Ground-state bootstrap of a chain of double wells

On the whole of ℝ³, with ħ = 1, H = ½(p_x² + p_y² + p_z²) + V and
  V = −0.5(x² + y² + z²) + (x⁴ + y⁴ + z⁴) + 0.25[(x − y)² + (y − z)²].
Bound the ground energy E₀ on both sides.

Bounds, including derived ones, are rounded outwards (lower ones down, upper ones up). Widths and growth factors come from the printed numbers, and keep two significant digits.

Expanded, V = x⁴ + y⁴ + z⁴ − 0.25x² − 0.5xy − 0.5yz − 0.25z². The ground state is invariant under (x, y, z) → (−x, −y, −z) and (x, z) → (z, x). The partial derivatives of V are
  V_x = 4x³ − 0.5x − 0.5y
  V_y = 4y³ − 0.5x − 0.5z
  V_z = 4z³ − 0.5y − 0.5z
Stationarity, ⟨[H, O]⟩ = 0, gives
  O = xp_x: ⟨p_x²⟩ = 4⟨x⁴⟩ − 0.5⟨x²⟩ − 0.5⟨xy⟩
  O = yp_y: ⟨p_y²⟩ = 4⟨y⁴⟩ − 0.5⟨xy⟩ − 0.5⟨yz⟩
  O = xp_y − yp_x: −4⟨x³y⟩ + 4⟨xy³⟩ − 0.5⟨x²⟩ + 0.5⟨xy⟩ − 0.5⟨xz⟩ + 0.5⟨y²⟩ = 0
  O = yp_z − zp_y: −4⟨y³z⟩ + 4⟨yz³⟩ + 0.5⟨xz⟩ − 0.5⟨y²⟩ − 0.5⟨yz⟩ + 0.5⟨z²⟩ = 0
So E₀ = ⟨ε⟩, with ε = 3x⁴ + 3y⁴ + 3z⁴ − 0.5x² − xy − yz − 0.5z².

Every state has ⟨O†O⟩ ≥ 0, and the ground state also has ⟨O†[H, O]⟩ ≥ 0, as O cannot lower its energy. For O = ∂_x + W, with a polynomial W, these are ⟨P⟩ ≥ 0 and ⟨N⟩ ≥ 0, where
  P = xV_x + W² − W_x, N = ½V_xx − 2WV_x + 0.5|∇W|², and likewise in the other variables.

From below:
  O = ∂_x + 1.1x − 0.2y: P₁ = 4x⁴ + 0.71x² − 0.94xy + 0.04y² − 1.1
  O = ∂_y − 0.2x + 1.3y − 0.2z: P₂ = 4y⁴ + 0.04x² − 1.02xy + 0.08xz + 1.69y² − 1.02yz + 0.04z² − 1.3
  O = ∂_z − 0.2y + 1.1z: P₃ = 4z⁴ + 0.04y² − 0.94yz + 0.71z² − 1.1
  ε − 0.5P₁ − 0.5P₂ − 0.5P₃ = x⁴ + y⁴ + z⁴ − 0.875x² − 0.02xy − 0.04xz − 0.885y² − 0.02yz − 0.875z² + 1.75
This equals 1.1 + vᵀGv, where the positive pivots of G's Gaussian elimination show that it is a sum of squares:
  v = (z², yz, y², xz, xy, x², 1), G = [1, 0, −0.02, 0, 0.01, −0.02, −0.4375; 0, 0.04, 0, −0.01, −0.021, 0.01, −0.01; −0.02, 0, 1, 0.021, 0, −0.02, −0.4425; 0, −0.01, 0.021, 0.04, −0.01, 0, −0.02; 0.01, −0.021, 0, −0.01, 0.04, 0, −0.01; −0.02, 0.01, −0.02, 0, 0, 1, −0.4375; −0.4375, −0.01, −0.4425, −0.02, −0.01, −0.4375, 0.65], pivots ≈ 1.0, 0.040, 1.0, 0.037, 0.023, 0.99, 0.035
Hence E₀ ≥ 1.1.

From above:
  O = ∂_x + 2.7x: N₄ = −21.6x⁴ + 8.7x² + 2.7xy + 3.395
  O = ∂_y + 2.7y: N₅ = −21.6y⁴ + 2.7xy + 6y² + 2.7yz + 3.645
  O = ∂_z + 2.7z: N₆ = −21.6z⁴ + 2.7yz + 8.7z² + 3.395
  −ε − 0.2N₄ − 0.2N₅ − 0.2N₆ = 1.32x⁴ + 1.32y⁴ + 1.32z⁴ − 1.24x² − 0.08xy − 1.2y² − 0.08yz − 1.24z² − 2.087
This equals −3.05 + vᵀGv:
  v = (z², yz, y², xy, x², 1), G = [1.32, 0, −0.04, 0, 0, −0.62; 0, 0.08, 0, 0, 0, −0.04; −0.04, 0, 1.32, 0, −0.04, −0.6; 0, 0, 0, 0.08, 0, −0.04; 0, 0, −0.04, 0, 1.32, −0.62; −0.62, −0.04, −0.6, −0.04, −0.62, 0.963], pivots ≈ 1.3, 0.080, 1.3, 0.080, 1.3, 0.032
Hence E₀ ≤ 3.05.

Give weight 1 to x, y and z and weight 2 to each momentum. Both conditions, for all O up to a total weight, and stationarity, for products of two such O, form a semidefinite program in the moments. Its least and greatest ⟨H⟩ bound E₀, and its duals are checked exactly. The width between the bounds is relative to the zero-point energy, E₀ − min V ≈ 2.03.

constraints | free moments | lower | upper | width | seconds
⟨V⟩ with position moments only | 13 | −0.1876 | none | — | 0.03
weight 2, without ⟨O†[H, O]⟩ ≥ 0 | 12 | 1.16 | none | — | 0.04
weight 2 (13 operators) | 12 | 1.16 | 2.84 | 0.83 | 0.07
weight 3 (32 operators) | 32 | 1.8345 | 1.932 | 0.048 | 0.2
weight 4 (71 operators) | 65 | 1.842456 | 1.8443 | 9.1×10⁻⁴ | 1
weight 5 (140 operators) | 129 | 1.84249567 | 1.8424991 | 1.7×10⁻⁶ | 7
weight 6 (259 operators) | 225 | 1.84249576 | 1.84249580 | 2.0×10⁻⁸ | 70

Trial states give E₀ ≤ 1.856 (Hartree product) and E₀ ≤ 1.84249577 (24 oscillator states a variable). The bootstrap's upper bound passes the first at weight 4.

With constraints left out at weight 4, each bound's distance from the opposite end of the best interval, [1.84249576, 1.84249577], grows by the factor in brackets:

restriction | lower | upper
no O above weight 2 mixes variables | 1.84233 (×4.2) | 1.8452 (×1.5)
⟨O†[H, O]⟩ ≥ 0 only to weight 3, stationarity kept | 1.8345 (×200) | 1.932 (×50)
⟨O†O⟩ only to weight 3 | 1.8348 (×190) | 1.877 (×19)
no O of weight 4 acts on x or z | 1.8367 (×150) | 1.907 (×36)
no O of weight 4 acts on y | 1.8402 (×58) | 1.869 (×15)

The same constraints bound other means. The further columns are uncertified.

mean of | certified at weight 4 | a loose optimum at weight 2, without ⟨O†[H, O]⟩ ≥ 0 | Hartree product state
x² | [0.3072, 0.3087] | 0.46 | 0.31
y² | [0.29140, 0.29236] | 0.42 | 0.29
xy | [0.02641, 0.02701] | 0.080 | 0 within 10⁻⁴
xz | [0.00329, 0.00418] | 0.023 | 0 within 10⁻⁴
x⁴ | [0.25261, 0.25286] | 0.21 | 0.25
p_x² | [0.84316, 0.84395] | 0.57 | 0.84

O = x + 0.97y + z − 0.09x³ − 0.02x²y − 0.02yz² − 0.09z³ has zero mean, ⟨O[H, O]⟩ ≤ 1.3097 and ⟨O²⟩ ≥ 0.8951, so E₁ − E₀ ≤ 1.464 (diagonalization gives 1.448). The variance of y is at least 0.291, so the dipole sum rule makes its polarizability at least 4 × 0.291² ≥ 0.338. The harmonic approximation min V + ½Σω, with min V ≈ −0.188 and ω ≈ 1.41, 1.58, 1.87, gives 2.242, which is provably too high.